One qubit and two modes with longitudinal and transverse coupling

With Pauli matrices X, Y, Z and untruncated oscillators a and b, in units of a's quantum,
H = Z + a†a + b†b + 0.5Z(a + a†) + 0.4X(b + b†).
Bound the ground energy E from below, by sums of squares and by constraints on the ground state's moments.

Bounds are rounded outwards (lower ones down, upper ones up). Gaps and percentages come from the printed numbers, unless stated otherwise.

H is real and commutes with Z(−1)^(b†b). A Ritz state with up to 8 quanta gives E ≤ −1.29379235, which is S ≈ 0.294 below the uncoupled level at −1.000. Dropping the squares A†A with A = 0.5Z + a and A†A with A = 0.4X + b leaves −0.41 + Z, so E ≥ −1.4100, a gap of 0.40 S.

Any other squares A†A may be dropped too, if what remains acts on the qubit alone. Letting A combine a, a†, b, b† and qubit operators of the same symmetry gives −1.3068, closing 89% of that gap. Further terms in A, the best pair first, with the runners-up in brackets:
iYb and iYb†: −1.2980, 96% closed (in their place, the pair with iYa would reach about −1.2980 and that with Xb −1.2987).
Za and Za†: −1.29461, 99% closed (in their place, the pair with Xb would reach about −1.29637 and that with Xa −1.29726).
Xb and Xb†: −1.293868, 99.9% closed (in their place, the pair with Xa would reach about −1.294608 and that with iYa −1.294608).

Pruned and rounded, such a certificate is H = R + Σ Qᵢⱼvᵢ†vⱼ, with Q positive semidefinite and given by its lower triangle:
v = (1, Z, a, a†, iYb, iYb†),
Q = [0.486; 0.5, 0.78; −0.013, 0.478, 0.996; 0.013, 0.022, 0, 0.004; 0.112, 0.259, 0.002, 0.057, 0.969; 0.112, 0.141, 0.057, 0.002, 0, 0.031].
Expanding reproduces H's terms with oscillators, here up to adjoints:
Za: 0.478 + 0.022 = 0.5
Xb: 0.259 + 0.141 = 0.4
a†a: 0.996 + 0.004 = 1
b†b: 0.969 + 0.031 = 1
a: −0.013 + 0.013 = 0
iYb: 0.112 − 0.112 = 0
iYab: −0.057 + 0.057 = 0
iYb†a: −0.002 + 0.002 = 0
What remains is R = −1.301, so E ≥ −1.301. This short version closes 94% of the first gap.

Allowing every A that is linear in the oscillators is the same as minimizing ⟨H⟩ over moments of degree 2 with all ⟨A†A⟩ ≥ 0, and gives −1.293868. An eigenstate also has ⟨[H, O]⟩ = 0, which that optimum violates. For example, with shares from unrounded bounds:
[H, Za] = −0.5 − Za − 0.8i(Yab + Yb†a) has the mean 5.5e-4. Imposed alone, it closes under 1% of what is left.
[H, Xb] = −0.4 − Xb + 2iYb + i(Yab + Ya†b) has the mean 3.5e-4. Imposed alone, it closes under 1% of what is left.
[H, iYb] = −0.4Z + 2Xb − iYb + Xab + Xa†b − 0.8(Zb² + Zb†b) has the mean 3.1e-4. Imposed alone, it closes under 1% of what is left.
A ground state has ⟨O†[H, O]⟩ ≥ 0 as well, since O cannot lower its energy. The cases that limit the fourth moments are
O = a²: ⟨Za†²a + 2a†²a²⟩ ≤ 0.
O = ab: ⟨0.4Xa†b†a + 0.5Za†b†b + 2a†b†ab⟩ ≤ 0.
O = b²: ⟨0.8Xb†²b + 2b†²b²⟩ ≤ 0.

In the table O runs over the products whose commutator fits the degree, and ⟨Oᵢ†[H, Oⱼ]⟩ is a positive matrix.
constraints | moments | lower bound | gap/S | time
degree 2: squares | 17 | −1.293868 | 2.6e-4 | 10 ms
and [H, O] | 17 | −1.293856 | 2.2e-4 | 10 ms
and O†[H, O] | 17 | −1.293856 | 2.2e-4 | 20 ms
degree 4: squares alone | 75 | −1.293868 | 2.6e-4 | 40 ms
and O†[H, O] for O = a², ab, b² | 75 | −1.2937945 | 7.3e-6 | 40 ms
and [H, O] | 75 | −1.2937939 | 5.3e-6 | 40 ms
and O†[H, O] | 75 | −1.29379236* | 3.4e-8 | 50 ms
*Proved, but the solver was too inaccurate to tell whether these constraints give more.
Squares of degree 4 alone gain nothing, as their quartic terms cannot cancel. The solver's residuals are bounded with the ground state's ‖aᵏψ‖ ≤ 0.5ᵏ and ‖bᵏψ‖ ≤ 0.4ᵏ, which follow from taking those powers for O. Maximizing ⟨H⟩ under the last row's constraints gives E ≤ −1.2937923 with no trial state.

With ⟨H⟩ held below the Ritz bound, the sixth row encloses these moments of the equal mixture of ground states:
moment | first row's optimum (uncertified) | proved
⟨Z⟩ | −0.975 | [−0.9751, −0.9750]
⟨Za⟩ | −0.481 | [−0.4809, −0.4808]
⟨Xb⟩ | −0.114 | [−0.1135, −0.1134]
⟨a²⟩ | 0.240 | [0.2404, 0.2405]
⟨a†a⟩ | 0.238 | [0.2383, 0.2384]
⟨b†b⟩ | 0.015 | [0.0145, 0.0146]